A moment hierarchy for Cr₁₁Ni as a ring of 12

Sites 1…11 are Cr³⁺ (s = 3/2); site 12 is Ni²⁺ (s = 1). H = Σ J Sᵢ·Sⱼ over 12 bonds (model values, cm⁻¹):
J = 48 on 1–12, 11–12
J = 12 on 1–2, 2–3, 3–4, 4–5, 5–6, 6–7, 7–8, 8–9, 9–10, 10–11
It has 1.3×10⁷ states and 2 site symmetries. Enclose its ground-state energy E₀.

Bounds, including those in the coupled state's steps, are rounded outwards (lower ones down, upper ones up). Gaps and percentages come from the printed bounds.

Luttinger–Tisza. As a matrix, J + diag(μ) ⪰ 0 for μ = 47.1 on {1,11}, 24 on {2…10} and 131.5 on {12}. Then H + ½Σ μSᵢ² is a sum of squares, and E₀ ≥ −½Σ μ s(s+1) = −½(2×47.1×3.75 + 9×24×3.75 + 131.5×2) ≥ −713.13. With s² instead, unentangled states have ⟨H⟩ ≥ −414.73.

Or split H into solvable pieces and their symmetry images, and add up the minima. S(A) sums the spins on the sites A:
  12 S₂·S(1,3) ≥ −12×(3/2)×(3 + 1) = −72; likewise S₁₀·S(9,11)
  12 S₄·S(3,5) ≥ −12×(3/2)×(3 + 1) = −72; likewise S₈·S(7,9)
  12 S₆·S(5,7) ≥ −12×(3/2)×(3 + 1) = −72
  48 S₁₂·S(1,11) ≥ −48×1×(3 + 1) = −192
So E₀ ≥ −2×72 − 2×72 − 72 − 192 = −552. Luttinger–Tisza's optimum would make 48 S₁₂·S(1,11) ≈ −263, below its minimum.

From above, couple spins of sizes a and b to c (a ⊗ b → c), step by step. In a coupled state Sᵢ acts as gᵢS(A) (projection theorem), with g = 1 at first. Joining A to B adds the energy K times the product S(A)·S(B), where K = Σ J gᵢgⱼ over the bonds between them:
  Align S(1,11) to 3: g = 1/2.
  Align S(3,5) to 3: g = 1/2.
  Align S(6,8) to 3: g = 1/2.
  S(1,11) with S₁₂, 3 ⊗ 1 → 2: product (6 − 12 − 2)/2 = −4, K = 2×48×(1/2) = 48, energy −192; g scales by (12 − 4)/6 = 4/3 and −1/3.
  S(3,5) with S₄, 3 ⊗ 3/2 → 3/2: product (3.75 − 12 − 3.75)/2 = −6, K = 2×12×(1/2) = 12, energy −72; g scales by (12 − 6)/3.75 = 8/5 and −3/5.
  S(1,11,12) with S(3,4,5), 2 ⊗ 3/2 → 7/2: product (15.75 − 6 − 3.75)/2 = 3, K = 0, energy 0; g scales by (6 + 3)/15.75 = 4/7 and 3/7.
  S(1,3,4,5,11,12) with S₂, 7/2 ⊗ 3/2 → 2: product (6 − 15.75 − 3.75)/2 = −6.75, K = 12×(8/21) + 12×(12/35) = 304/35, energy −2052/35; g scales by (15.75 − 6.75)/6 = 3/2 and −1/2.
  S(1…5,11,12) with S₉, 2 ⊗ 3/2 → 7/2: product (15.75 − 6 − 3.75)/2 = 3, K = 0, energy 0; g scales by (6 + 3)/15.75 = 4/7 and 3/7.
  S(1…5,9,11,12) with S₁₀, 7/2 ⊗ 3/2 → 2: product (6 − 15.75 − 3.75)/2 = −6.75, K = 12×(3/7) + 12×(16/49) = 444/49, energy −2997/49; g scales by (15.75 − 6.75)/6 = 3/2 and −1/2.
  S(1…5,9,10,11,12) with S₇, 2 ⊗ 3/2 → 7/2: product (15.75 − 6 − 3.75)/2 = 3, K = 0, energy 0; g scales by (6 + 3)/15.75 = 4/7 and 3/7.
  S(1…5,7,9,10,11,12) with S(6,8), 7/2 ⊗ 3 → 1/2: product (0.75 − 15.75 − 12)/2 = −13.5, K = 12×(432/1715)×(1/2) + 2×12×(3/7)×(1/2) + 12×(18/49)×(1/2) > 8.8583, energy < −119.58.
So E₀ ≤ −192 − 72 − 2052/35 − 2997/49 − 119.58 < −503.37, with S = 1/2.

Matrix-product states of spin 1/2 keeping 10, 30 and 100 multiplets (2 s) certify E₀ ≤ −527.57, −527.98 and −527.99. From below, minimize ⟨H⟩ over moments that obey ⟨O†O⟩ ≥ 0 for O in a growing span of operators, and two commutator conditions that any ground state meets. Quadratics are Sᵢ·Sⱼ, Sᵢ×Sⱼ and the symmetric traceless tensors SᵢᵃSⱼᵇ (also with i = j). Gaps are relative to the best trial energy, −527.99:
  the identity and the 12 spins, which is Luttinger–Tisza with the best μ (36 moments, <0.1 s): E₀ ≥ −712.91, gap 35%
  + quadratics on the 12 bonds (226 moments, 0.1 s): E₀ ≥ −539.25, gap 2.1%
  + quadratics on 24 pairs within distance 2 (513 moments, 0.4 s): E₀ ≥ −534.92, gap 1.3%
  + quadratics on all 66 pairs (1167 moments, 4 s): E₀ ≥ −531.61, gap 0.69%
  + ⟨[H, Sᵢ·Sⱼ×Sₖ]⟩ = 0 (1167 moments, 5 s): E₀ ≥ −531.23, gap 0.61%
  + ⟨[O†, [H, O]]⟩ ≥ 0 (1167 moments, 12 s): E₀ ≥ −530.58, gap 0.49%
  + Sᵢ(Sⱼ·Sₖ) and Sᵢ·Sⱼ×Sₖ on connected sites (2025 moments, 17 s): E₀ ≥ −528.74, gap 0.14%
So −44.062 ≤ E₀/12 ≤ −43.999. Entanglement gains at least −414.73 + 527.99 = 113.26 cm⁻¹, and the enclosure's width, 0.75, is 0.66% of that.

The quadratics gain 181.3 in reaching −531.61. That bound falls to −542.32 (6% of the gain lost) without Sᵢ·Sⱼ, falls to −619.83 (49% of the gain lost) without Sᵢ×Sⱼ and falls to −531.71 (under 1% of the gain lost) without the tensors.

Uncertified mean ⟨Sᵢ·Sⱼ⟩ in the last relaxation (trial state in brackets), for 20 of the 66 pairs:
  distance 1: −2.77 (−2.76) on 2 pairs like 1–2, −1.97 (−1.97) on 2 pairs like 1–12, −2.83 (−2.83) on 2 pairs like 2–3, −2.86 (−2.85) on 2 pairs like 3–4, −2.84 (−2.83) on 2 pairs like 4–5, −2.85 (−2.84) on 2 pairs like 5–6
  distance 2: 1.85 (1.86) on 2 pairs like 1–3
  distance 3: −1.67 (−1.69) on 2 pairs like 1–4
  distance 4: 1.47 (1.50) on 2 pairs like 1–5
  distance 5: −1.44 (−1.48) on 2 pairs like 1–6
The pieces' gap of 4.5% arises as the trial state's unrounded correlations give 12 S₂·S(1,3) ≈ −67.0 against −72, 12 S₄·S(3,5) ≈ −68.2 against −72, 12 S₆·S(5,7) ≈ −68.2 against −72 and 48 S₁₂·S(1,11) ≈ −189.3 against −192.

With ⟨H⟩ at most the trial energy, quadratics and commutators certify that in any ground state ⟨Sᵢ·Sⱼ⟩, averaged over the 2 pairs like 1–2, is in [−2.92, −2.58], below the unentangled limit −2.25. Likewise S(S+1) ≤ 2.1, so the total spin is 1/2. As no loop is frustrated, Lieb–Mattis agrees.